Heat-bath dynamics of the paths of a 4-state Markov chain

A doubly infinite sequence of the letters a, b, c, d is a stationary Markov chain, whose transition matrix is [[2,1,1,2], [3,2,1,0], [2,2,1,1], [1,2,1,2]]/6. At rate 1 each site is redrawn given all the others. Bound the generator's gap Δ in equilibrium.

All bounds are rounded outwards (lower ones down, upper ones up). The percentage width comes from the printed bounds.

Minus the generator is H = Σhᵢ, with projectors hᵢ = 1 − (conditional average over site i). In each context, with a dot for that site, the odds of a:b:c:d are
4:3:2:2 in a·a
1:1:1:2 in a·b
2:1:1:2 in a·c
4:0:1:4 in a·d
3:3:1:0 in b·a
3:4:2:0 in b·b
3:2:1:0 in b·c
6:0:1:0 in b·d
4:6:2:1 in c·a
1:2:1:1 in c·b
2:2:1:1 in c·c
4:0:1:2 in c·d
1:3:1:1 in d·a
1:4:2:4 in d·b
1:2:1:2 in d·c
2:0:1:4 in d·d
The moves connect all fillings of 2 or more sites, so only constants are invariant.

Path coupling gives Δ ≥ κ if a one-site difference between two copies always heals faster, by κ, than it spreads. The same update rule extends to forbidden configurations, so the copies may pass through those. The difference heals at rate 1, and spreads at the total variation by which it shifts a neighbour's law. When the site beyond is a, b, c, d, that is:
difference | left | right | worst total
a/b | 13/55, 2/21, 11/65, 7/33 | 17/77, 2/5, 1/3, 4/9 | 337/495
a/c | 5/33, 2/21, 5/39, 1/6 | 27/143, 1/5, 1/6, 10/63 | 11/30
a/d | 34/99, 3/7, 43/91, 11/21 | 5/22, 9/55, 1/6, 10/63 | 347/462
b/c | 2/15, 1/6, 2/15, 5/66 | 11/91, 1/5, 1/6, 2/7 | 19/42
b/d | 13/45, 11/21, 16/35, 31/77 | 11/42, 4/11, 1/3, 4/7 | 23/21
c/d | 2/9, 5/14, 5/14, 5/14 | 11/78, 9/55, 1/6, 2/7 | 9/14
So κ = 1 − 23/21 = −2/21, which fails.

H² is H plus anticommutators, and only nearby ones can be negative. They obey {hᵢ,hⱼ} ≥ −c(hᵢ + hⱼ), with c the largest canonical correlation below 1 between the two sites, given the rest. The leading cases, one for each nonzero value:
context | joint weights | c²
a··d | [[8,0,2,8], [6,0,1,0], [4,0,1,2], [4,0,2,8]] | 130977x² − 21840x + 44 = 0, x = 0.165
b··b | [[3,3,3,6], [3,4,2,0], [1,2,1,1], [0,0,0,0]] | 99225x² − 18760x + 97 = 0, x = 0.184
b··c | [[6,3,3,6], [6,4,2,0], [2,2,1,1], [0,0,0,0]] | 5292x² − 840x + 5 = 0, x = (10 + √85)/126
b··d | [[12,0,3,12], [12,0,2,0], [4,0,1,2], [0,0,0,0]] | 21609x² − 4067x + 2 = 0, x = 0.188
c··b | [[4,4,4,8], [6,8,4,0], [2,4,2,2], [1,4,2,4]] | 0.170
c··c | [[4,2,2,4], [6,4,2,0], [2,2,1,1], [1,2,1,2]] | 16380x² − 2844x + 55 = 0, x = 0.151
c··d | [[8,0,2,8], [12,0,2,0], [4,0,1,2], [2,0,1,4]] | 120393x² − 28000x + 44 = 0, x = 0.231
d··b | [[1,1,1,2], [3,4,2,0], [1,2,1,1], [1,4,2,4]] | 114345x² − 21181x + 320 = 0, x = 0.169
d··c | [[2,1,1,2], [6,4,2,0], [2,2,1,1], [2,4,2,4]] | 8316x² − 1524x + 25 = 0, x = 0.165
d··d | [[4,0,1,4], [12,0,2,0], [4,0,1,2], [4,0,2,8]] | 27783x² − 7707x + 10 = 0, x = 0.276
So c ≤ 0.526: H² ≥ (1 − 2c)H has coefficient −0.052 and fails.

The transfer matrix on a, b, c, d is [[2,1,1,2], [3,2,1,0], [2,2,1,1], [1,2,1,2]]/6. From x(x − 1)(18x² − 3x + 1) = 0 its top eigenvalue is 1, with left vector (66, 53, 32, 41) and right (1, 1, 1, 1). So P(aa) = 11/96, P(ab) = 11/192, P(ac) = 11/192, P(ad) = 11/96, P(ba) = 53/384, P(bb) = 53/576, P(bc) = 53/1152, P(ca) = 1/18, P(cb) = 1/18, P(cc) = 1/36, P(cd) = 1/36, P(da) = 41/1152, P(db) = 41/576, P(dc) = 41/1152, P(dd) = 41/576.

Upper bounds. A test function Σₓe^(ikx)uₓ gives Δ ≤ f/S, its Dirichlet form over its variance, per site. Below, [w] is 1 where the string w occurs and 0 elsewhere. For u = [dd] at k = 0, f sums probability × rate × |change|² over one direction of each move that contributes: a(d→a)d 11/288 × 4/9 × 1; a(d→c)d 11/288 × 1/9 × 1; c(d→a)d 1/108 × 4/7 × 1; c(d→c)d 1/108 × 1/7 × 1; d(d→a)a 41/3456 × 1/6 × 1; d(d→a)b 41/1728 × 1/11 × 1; d(d→a)c 41/3456 × 1/6 × 1; d(d→a)d 41/1728 × 2/7 × 4; d(d→b)a 41/3456 × 1/2 × 1; d(d→b)b 41/1728 × 4/11 × 1; d(d→b)c 41/3456 × 1/3 × 1; d(d→c)a 41/3456 × 1/6 × 1; d(d→c)b 41/1728 × 2/11 × 1; d(d→c)c 41/3456 × 1/6 × 1; d(d→c)d 41/1728 × 1/7 × 4. S is the Fourier sum of the covariances at all distances, and both come from unrounded values. The best few distinct bounds from each length of string, with k the best multiple of π/2 or π/3 for each u:
u | mean | covariance at distance 0, 1, … | k | S | f | Δ ≤
[b] | 53/192 | 0.200, 583/36864, −265/36864 | π/3 | 0.2271 | 0.1707 | 0.752
[d] | 41/192 | 0.168, 943/36864, −0.00408 | 0 | 0.207 | 0.138 | 0.667
[a] − [d] | 25/192 | 0.540, 229/12288, −0.0275 | π/3 | 0.598 | 0.456 | 0.763
[b] − [d] | 1/16 | 373/768, 203/2304, −85/6912 | 0 | 3829/6144 | 0.392 | 0.630
[ad] | 11/96 | 935/9216, −121/9216, −187/27648 | π/2 | 0.116 | 0.117 | 1.01
[dd] | 41/576 | 0.0661, 0.0187, 0.00284 | 0 | 0.1077 | 0.1014 | 0.942
Optimizing u on 2, 3, 4 sites (11, 41, 153 parameters, 0.2 s) gives Δ ≤ 0.493, 0.4876, 0.4875 at k = 3π/8.

Lower bounds. Let εₘ be the least nonzero level of m consecutive terms with the worst fixed boundary. Terms more than 1 apart commute, so their products are ≥ 0, and ‖h‖ ≤ 1. Squaring the block and adding its translates, as Knabe did, then gives Δ ≥ (mεₘ − 1)/(m − 1). Gosset and Mozgunov's weights j(m + 1 − j) on the terms give (25/21)(ε₄ − 1/5) at m = 4. A semidefinite program also finds a γ for which H² − γH splits into positive m-term pieces and positive distant products, so Δ ≥ γ.
m | largest matrix | εₘ ≥ | that boundary | Knabe | Gosset–Mozgunov | unknowns in the program | γ | seconds
2 | 15 | 0.4745 | d…d | none | none | 73 | 0.415 | 0.1
3 | 56 | 0.4905 | d…d | 0.235 | 0.264 | 1303 | 0.4825 | 2
4 | 209 | 0.4886 | d…d | 0.318 | 0.343 | – | not run | 0.2

So 0.4825 ≤ Δ ≤ 0.4875, a width of 1.0% of the upper bound.